Size consistency of a 2-RDM bound: one Si–C π bond and one Si–H σ bond of the molecule C=[SiH][SiH3], far from 5 electrons in 4 orbitals of the radical [CH2]C(C)=C=O

A. The molecule CH₆Si₂ (SMILES C=[SiH][SiH3], with its heavy atoms numbered from the left). Bond lengths in Å: C–Si2 1.76; Si2–H6 1.47. We keep 4 electrons in 4 localized RHF/6-31G* orbitals, and freeze the other 36. Filled in the mean field: 1 = σ(Si2–H6), 2 = π(C–Si2). Empty: 3 = π*(C–Si2), 4 = σ*(Si2–H6).

B. The radical C₄H₅O (SMILES [CH2]C(C)=C=O, with its heavy atoms numbered from the left). Bond lengths in Å: C1–H7 1.07. We keep 5 electrons in 4 localized ROHF/6-31G* orbitals of the doublet, and freeze the other 32. Filled in the mean field: 5 = σ(C1–H7), 6 = p(O). Half filled: 7 = p(C1) − p(C4). Empty: 8 = σ*(C1–H7).

H = Σ h_pq E_pq + ½ Σ (pq|rs)(E_pq E_rs − δ_qr E_ps), where E_pq = a_p†a_q + b_p†b_q, and a and b annihilate up and down electrons. Our bounds are for this finite model, defined by these rounded integrals, with h_pq = h_qp, (pq|rs) = (qp|rs) = (rs|pq) and all others zero. All energies are in millihartree.
h11 = −1629, h22 = −1158, h33 = −998, h44 = −951, h55 = −2071, h66 = −1749, h77 = −1508, h88 = −1148, h14 = 18, h23 = 46, h58 = −113, h67 = 20
(11|11) = 582, (11|22) = 248, (11|33) = 276, (11|44) = 505, (22|22) = 367, (22|33) = 362, (22|44) = 269, (33|33) = 381, (33|44) = 292, (44|44) = 485, (55|55) = 701, (55|66) = 139, (55|77) = 418, (55|88) = 648, (66|66) = 687, (66|77) = 217, (66|88) = 140, (77|77) = 437, (77|88) = 412, (88|88) = 651
(12|12) = 7, (13|13) = 15, (14|14) = 118, (23|23) = 109, (24|24) = 9, (34|34) = 16, (57|57) = 34, (58|58) = 156, (67|67) = 25, (78|78) = 22
(11|14) = −79, (11|23) = −56, (22|14) = 34, (22|23) = 56, (33|14) = 37, (33|23) = 47, (44|14) = −69, (44|23) = −47, (55|58) = 5, (55|67) = −36, (66|58) = 16, (66|67) = 82, (77|58) = 87, (77|67) = −33, (88|58) = −10, (88|67) = −36
(12|13) = −10, (12|24) = 7, (12|34) = −9, (13|24) = −9, (13|34) = 14, (14|23) = −8, (24|34) = −10, (56|57) = −4, (56|78) = −3, (57|68) = −3, (57|78) = 23, (58|67) = −10, (68|78) = −2

A and B are so far apart that they don't interact, but we treat them as one system, with one electron removed, so N = 8. Does the error of a lower bound add over the two, and how cheaply can we bound the energy E of the lowest singlet to within 0.7, using no density matrix that covers a whole molecule? The variational 2-RDM (two-electron reduced density matrix) lower bound, or bootstrap, is a semidefinite program. Its unknowns are the one- and two-body moments (expectation values), and it minimizes ⟨H⟩ under conditions that the true state meets. The moments that it finds, the minimizer, need not be those of any state. They can be taken real, and averaged over spin rotations, the changes of orbitals' signs that leave H unchanged and a common phase of A's orbitals. We start with the sum rules ⟨N⟩ = 8, ⟨E_pq N⟩ = 8⟨E_pq⟩ and ⟨S²⟩ = 0, and with ⟨O†O⟩ ≥ 0 for every O that removes two electrons (the P condition), adds two (Q) or moves one (G). At each step we try further conditions, going on to larger ones, up to a limit, if none gains much. We shortlist them by their results, and from that list keep the cheapest that meets the target, or else the cheapest that gains at least nine tenths as much as the best.

For orbital 1, say, α1 = a1†a1, β1 = b1†b1, α1′ = 1 − α1, n1 = E11, m1 = 2 − n1, S1 is its spin, and z1, s1 and d1 project on zero, single and double occupation. A configuration lists the number of electrons in each orbital. The upper bound comes from a trial state, here the lowest singlet eigenvector, at −9411.30. Its main configurations, with their weights rounded down, are 22002200 90.2%, 20202200 5.1%, 22002110 2.0%, 22001201 0.73%, 02022200 0.69%, 22000202 0.56%. Numbers are computed in floating point unless they are called proved. Proved bounds are rounded outwards. Unproved energies and gains can be off by 1 in their last digit, as we round them so that they add up. Working uses the printed numbers, an expectation value given without working uses the unrounded moments, and a 0 may be a small number rounded.

The best way to share the electrons is A with 4 electrons and spin 0, at −3684.15, and B with 4 electrons and spin 0, at −5727.15. On each alone, P, Q and G leave gaps of 0.87 and 0.34, which add up to 1.21. H has no terms that link A and B, so equally good minimizers can differ in the moments that do, and a difference or violation there may cost no energy.

Step 1. P, Q and G give −9431.11, which leaves a gap of 19.81. We show a few of the moments, rounded, in units of 10⁻³. We mostly pick ones that differ a lot from the trial state's, or that a test below depends on.
moment | meaning | trial state | minimizer
n7 | electrons in orbital 7 | 25 | 383
m1n4 | holes in σ(Si2–H6) of A times electrons in σ*(Si2–H6) of A | 31 | 46
m2n3 | holes in π(C–Si2) of A times electrons in π*(C–Si2) of A | 218 | 251
m2n4 | holes in π(C–Si2) of A times electrons in σ*(Si2–H6) of A | 3 | 42
n4n7 | electrons in σ*(Si2–H6) of A times electrons in orbital 7 | 0 | 46
S2·S7 | spin correlation of π(C–Si2) of A and orbital 7 | 0 | −259
E85² | a pair from σ(C1–H7) of B to σ*(C1–H7) of B | −156 | −235
Against the trial state, the minimizer changes the terms of H that move no electrons by −16.6. Among the others, it saves most on moving a pair from σ(C1–H7) of B to σ*(C1–H7) of B (−12.4), then an electron from π(C–Si2) of A to π*(C–Si2) of A (−9.6).

From the trial state to the minimizer, A's mean number of electrons goes 4.0000 → 3.6499, its variance 0.0000 → 0.0906 and its squared spin 0.0000 → 0.2780. A's energy changes by +93.02, and B's by −112.83.

At each step we separately build a bound on each molecule's own energy, and may reserve a numbered test for one of them, even if other kinds of test promise more. To find the other numbered tests, we scan thousands of simple inequalities at the minimizer, and pick a few that it breaks, favouring short ones with a large estimated gain.

(1) An orbital that is empty or doubly occupied acts as a spin ½ (Anderson's pseudospin), which adding a pair flips. W = ¼[(n4 − 1)(n7 − 1) + (E47² + E74²)] is a product of the pseudospins of σ*(Si2–H6) of A and orbital 7. It is ¼ or −¾ if neither is singly occupied, and otherwise 0. So W ≤ ¼(1 − s7).
⟨¼(1 − s7) − W⟩ = ⟨¼ n4 + ½ d7 − ¼ n4n7 − ½ E74²⟩ = ¼(23) + ½(6) − ¼(46) − ½(0) = −2.75, which is impossible. The trial state gives 4.9. Mixing in 2.75/7.65 ≈ 36% of the trial state would repair it, so alone it can close at most that much of the gap.

Erdahl's T2 condition is ⟨O†O + OO†⟩ ≥ 0 for any sum O of products of a creator followed by two annihilators. The three-body terms cancel.
(2) This tests the spins and occupations of σ(Si2–H6) of A, σ*(Si2–H6) of A and orbital 7 with the T2 operators u = b7†a1b4 and v = b7†b1a4, writing (u,v) for ⟨u†v + vu†⟩.
(u,u) = ⟨α1β4β7′ + α1′β4′β7⟩ = ⟨½ n4 − ¼ m1n4 + ¼ m1n7 − ¼ n4n7 − ⅓ S1·S4 + ⅓ S1·S7 − ⅓ S4·S7⟩ = ½(23) − ¼(46) + ¼(2) − ¼(46) − ⅓(0) + ⅓(0) − ⅓(0) = −11, which is already impossible
(v,v) = ⟨β1α4β7′ + β1′α4′β7⟩ = ⟨½ n4 − ¼ m1n4 + ¼ m1n7 − ¼ n4n7 − ⅓ S1·S4 − ⅓ S1·S7 + ⅓ S4·S7⟩ = ½(23) − ¼(46) + ¼(2) − ¼(46) − ⅓(0) − ⅓(0) + ⅓(0) = −11, which is already impossible
(u,v) = ⟨−a1†b4†b1a4⟩ = ⟨⅔ S1·S4⟩ = ⅔(0) = 0
For O = u + v, (O,O) = −11 + (−11) + 2(0) = −22, which is impossible. The trial state gives 0.6.

(3) Let F be the part of H on molecule A.
Diagonalizing it for each number of electrons and spin that can occur there, and rounding down to eighths, shows that F is at least: (0, 0) 0, (1, ½) −1629.5, (2, 0) −2696.125, (2, 1) −2549, (3, ½) −3372.625, (3, 3/2) −3036.5, (4, 0) −3684.25, (4, 1) −3564.75, (4, 2) −3058, (5, ½) −3515.5, (5, 3/2) −3081.625, (6, 0) −2975.875, (6, 1) −2748.625, (7, ½) −1920.125, (8, 0) −397.
With X = n1 + n2 + n3 + n4 − 4, it follows that F ≥ L = −3684.625 − 312 X. This is a subsystem constraint.
As plain numbers, the minimizer has ⟨F⟩ = −3591.13 and ⟨X⟩ = −0.3501, so ⟨F − L⟩ = −3591.13 + 3684.625 + 312(−0.3501) ≈ −15.74, which is impossible. The trial state gives 0.47.

T1 is like T2, but for products of three annihilators. T2′ extends T2 by letting each of its two squares add its own single annihilators, on any of the same orbitals, to O. Braces limit O to some orbitals. Three sets in braces give the orbitals for each of O's three factors. Doublet or quartet limits O to that spin. We can ask that a few orbitals have a positive reduced density matrix, with only the electron numbers and spins that the other orbitals can complete. Its higher moments are new unknowns, shared with any other condition on those orbitals.
A condition's cost is its number of Lagrange multipliers: one for an equation or inequality, and r(r + 1)/2 for each spin block with r rows, which makes 6304 for P, Q and G. Its least eigenvalue is that of its matrix at the current minimizer, in the moments' units, with a row for each distinct product of operators. Its gain is the rise in the bound when we add it and solve again. A density matrix has a row for each allowed state. Higher moments are chosen to make the least eigenvalue as large as possible, even where kept conditions share them.
We usually include T1 or T2 on one whole molecule, drawn at random. To search for good orbitals for another condition, we estimate the gains of many choices, solve with up to three of the most promising, and list the best. Other candidates may just take the orbitals of a numbered test. In all we solve with 14 conditions, and list 10.
condition | cost | least eigenvalue | gain
(1) alone | 1 | – | 0.32
(3) alone | 1 | – | 13.38
T2 on {4,7} | 39 | −5.8 | 0.34
T2′ on {4,7} | 81 | −5.8 | 0.34
density matrix of {1,4,7} | 105 | −0.87 | 2.39
T1 on {1,2,3,4} | 220 | −21 | 9.51
doublet T2 on {2,7}†{4,8}{1,5,8} | 253 | −14 | 2.58
T2 on {1,4,7} | 423 | −11 | 2.03
T1 on {4,5,6,7,8} | 875 | −23 | 17.84
density matrix of {2,5,7,8} | 945 | −0.42 | 16.77
We keep T1 on {4,5,6,7,8}, and the gap falls to 1.97.

Step 2. The unit is now 10⁻⁴.
moment | meaning | trial state | minimizer
n7 | electrons in orbital 7 | 254 | 701
m5n7 | holes in σ(C1–H7) of B times electrons in orbital 7 | 39 | 249
S2·S4 | spin correlation of π(C–Si2) of A and σ*(Si2–H6) of A | −3 | 23
S2·S7 | spin correlation of π(C–Si2) of A and orbital 7 | 0 | −254
E85² | a pair from σ(C1–H7) of B to σ*(C1–H7) of B | −1559 | −1676

A's mean number of electrons goes 4.0000 → 3.9631, its variance 0.0000 → 0.0148 and its squared spin 0.0000 → 0.0428. A's energy changes by +7.89, and B's by −9.86.

(4) This tests the amplitude for moving an electron from π(C–Si2) of A to π*(C–Si2) of A with the T2 operators u = b4†b2a4 and v = b4†b3a4.
(u,u) = ⟨β2α4β4′ + β2′α4′β4⟩ = ⟨½ n4 − d4 − ⅔ S2·S4⟩ = ½(186) − 89 − ⅔(23) ≈ −11.3, which is already impossible
(v,v) = ⟨β3α4β4′ + β3′α4′β4⟩ = ⟨½ n4 − d4 − ⅔ S3·S4⟩ = ½(186) − 89 − ⅔(−2) ≈ 5.3
(u,v) = ⟨b3†b2α4 − b3†b2β4⟩ = ⟨⅙ E32n4 + ⅓ E42E34⟩ = ⅙(−41) + ⅓(47) ≈ 8.8
For O = 2u − v, (O,O) = 4(−11.3) + 5.3 − 4(8.8) ≈ −75, which is impossible. The trial state gives 33. So alone it can close at most 75/108 ≈ 69% of the gap.

(5) W = S1·S4 − 3 S2·S4 vanishes unless σ*(Si2–H6) of A has an unpaired electron. If only orbital 1 has one too, W ≥ −¾, and if only 2 has, W ≥ −¾. If both have, W is −½ in the quartet and ½ ± ½√13 in the doublets. So, rounding down, W ≥ −(11/8) s4.
⟨(11/8) s4 + S1·S4 − 3 S2·S4⟩ = (11/8)(9) + 0 − 3(23) ≈ −57, which is impossible. The trial state gives 23.7. So alone it can close at most 57/80.7 ≈ 71% of the gap.

(6) An odd number of electrons in σ(C1–H7) of B and σ*(C1–H7) of B leaves a net spin. With Y = m5 − 2 n7 − n8 + 1 and T = S5 + S8, Y + 2Tz is odd, so its square is at least 1, and averaging over rotations gives 3Y² + 4T² ≥ 3.
⟨Y²⟩ = ⟨1 + 3 m5 − n8 + 2 z5 + 8 d7 + 2 d8 − 4 m5n7 − 2 m5n8 + 4 n7n8⟩ = 10000 + 3(331) − 218 + 2(78) + 8(18) + 2(72) − 4(249) − 2(361) + 4(21) = 9585
⟨T²⟩ = ⟨¾ s5 + ¾ s8 + 2 S5·S8⟩ = ¾(175) + ¾(74) + 2(−54) ≈ 79
⟨3Y² + 4T² − 3⟩ = 3(9585) + 4(79) − 30000 = −929, which is impossible. The trial state gives 251. So alone it can close at most 929/1180 ≈ 79% of the gap.

We solve with 17 conditions, and list 12. From a long list like this one we also drop some at random, but never the best of all.
condition | cost | least eigenvalue | gain
(5) alone | 1 | – | 0.10
(4) alone | 1 | – | 0.16
(6) alone | 1 | – | 0.39
density matrix of {1,2,4} | 105 | −2.7 | 0.56
doublet T2 on {1,4}†{1,4}{2,3} | 136 | −51 | 0.88
(6) for every choice of orbitals | 168 | – | 0.39
T1 on {5,6,7,8} | 220 | 0 | 0.00
T2 on {2,3,4} | 423 | −35 | 0.18
T2 on {1,4}†{1,2,3}{2,3,4} | 484 | −58 | 1.11
T1 on {1,2,3,4,7} | 875 | −62 | 1.85
density matrix of {2,3,4,6} | 945 | −0.84 | 0.73
density matrix of {2,5,7,8} | 945 | −0.71 | 0.73
We keep T1 on {1,2,3,4,7}, and the gap falls to 0.12.

In place of our additions, the density matrices of {1,2,3,4} and {5,6,7,8} would treat each molecule exactly, cost 1890 and leave 0.00. Since H conserves A's number of electrons, we could also fix it with further sum rules, and take the least of the bounds for all possible numbers. For those nearest the trial state's, P, Q and G alone then give −9381.06 for 3, −9412.56 for 4 and −8458.93 for 5.

Our two additions cost 1750, and meet the target. Leaving out each addition in turn would lose 10.17 and 1.85. For comparison, P, Q and G would leave 0.12 with all of T1 at a cost of 15792, or 2.42 with all of T2′ at a cost of 164856.

For the conditions that we kept, the Lagrange multipliers write H as a constant plus terms with nonnegative expectation values (a sum-of-squares certificate, too long to print). Rounding them and the trial state, checking in exact arithmetic and rounding the result outwards proves −9411.43 ≤ E ≤ −9411.30.
Evaluating the certificate in the trial state shows where the remaining gap is, rounded so as to add up: 0.02 in P, 0.02 in Q, 0.06 in G, 0.01 in T1 on {4,5,6,7,8} and 0.01 in T1 on {1,2,3,4,7}.